A relativistic kinetic energy with a quartic potential on the line

(a) A particle on the line has H = √(p² + M²) + V with M = 0 and V = x⁴/4 − |x|³ + 4x² (ħ = c = 1). Enclose its lowest energy E₀.
(b) Enclose its lowest energy E₀ among odd states. The rest is as in (a).

Bounds are rounded outwards (lower ones down, upper ones up), and Kato's constant is rounded down. Gaps and percentages come from the rounded numbers as printed.

(a) As e^(−t|p|) preserves positivity, Barta's |p| ≥ (|p|φ)/φ holds for φ > 0. On the Poisson kernel b(b² + x²)^(−1), |p| acts as −∂/∂b. Take x > 0, since all terms are even.

φ = (4/9 + x²)^(−1) gives |p| ≥ (2/3 − 3x²/2)/(4/9 + x²). With U = V + (2/3 − 3x²/2)/(4/9 + x²),
  (9x² + 4)(U − 19/15) = 9x⁶/4 − 9x⁵ + 37x⁴ − 4x³ − 89x²/10 + 14/15 = x(x − 2/5)²[(9/4)x(x − 8/5)² + 628x/25 + 2732/125] + (911/250)(x − 1/2)² + 919x/6250 + 67/3000 ≥ 0
so E₀ ≥ 19/15 > 1.266.

Upper bound. The state ψ = e^(−a²x²/2) has ⟨H⟩ = a/√π + 3/(16a⁴) − 1/(√π·a³) + 2/a². That is least near a = 1.80, and a = 5/3 gives E₀ ≤ 5/(3√π) + 243/10000 − 27/(125√π) + 18/25 < 1.563.

So 1.266 ≤ E₀ ≤ 1.563, a gap of 19% of the height above M + min V (1.54). Numerically (uncertified) E₀ ≈ 1.5434. On the same scale the lower bound misses it by 18%, and the upper by 1.3%.

(b) Writing ψ = xf(|x|) makes f a radial function in 3 dimensions, on which |p| acts as it does there. On the Poisson kernel b(b² + x²)^(−2), and on its integral over b, |p| acts as −∂/∂b.

Kato's inequality has the constant 2/π > 5/8 here, so |p| ≥ (5/8)/x. With U = V + (5/8)/x,
  x(U − 33/16) = x⁵/4 − x⁴ + 4x³ − 33x/16 + 5/8 = (x − 1/2)²[(1/4)x(x − 3/2)² + 21x/8 + 11/8] + 2(x − 3/8)² + x/64 ≥ 0
so E₀ ≥ 33/16 > 2.062.

φ = (9/25 + x²)^(−1) gives |p| ≥ (6/5)/(9/25 + x²). With U = V + (6/5)/(9/25 + x²),
  (25x² + 9)(U − 17/6) = 25x⁶/4 − 25x⁵ + 409x⁴/4 − 9x³ − 209x²/6 + 9/2 = (x − 1/2)²[(25/4)x²(x − 3/2)² + 3005x²/48 + 72x + 18] + 253x⁴/48 + 17x³/48 ≥ 0
so E₀ ≥ 17/6 > 2.833.

φ = (16/25 + x²)^(−2) gives |p| ≥ (12/5 − 5x²/4)/(16/25 + x²). With U = V + (12/5 − 5x²/4)/(16/25 + x²),
  (25x² + 16)(U − 16/5) = 25x⁶/4 − 25x⁵ + 104x⁴ − 16x³ − 189x²/4 + 44/5 = x(x − 3/5)²[(25/4)x(x − 7/5)² + 137x/2 + 436/5] + (708/25)(x − 327/590)² + 3713/36875 ≥ 0
so E₀ ≥ 16/5 = 3.2.

Upper bound. The state f = e^(−a²x²/2) has ⟨H⟩ = 2a/√π + 15/(16a⁴) − 4/(√π·a³) + 6/a². That is least near a = 2.04, and a = 2 gives E₀ ≤ 4/√π + 15/256 − 1/(2√π) + 3/2 < 3.534.

So 3.200 ≤ E₀ ≤ 3.534, a gap of 9.5% of the height above M + min V (3.52). Numerically (uncertified) E₀ ≈ 3.5187. On the same scale the lower bounds 2.062, 2.833 and 3.200 miss it by 41%, 19% and 9.1%, and the upper by 0.43%.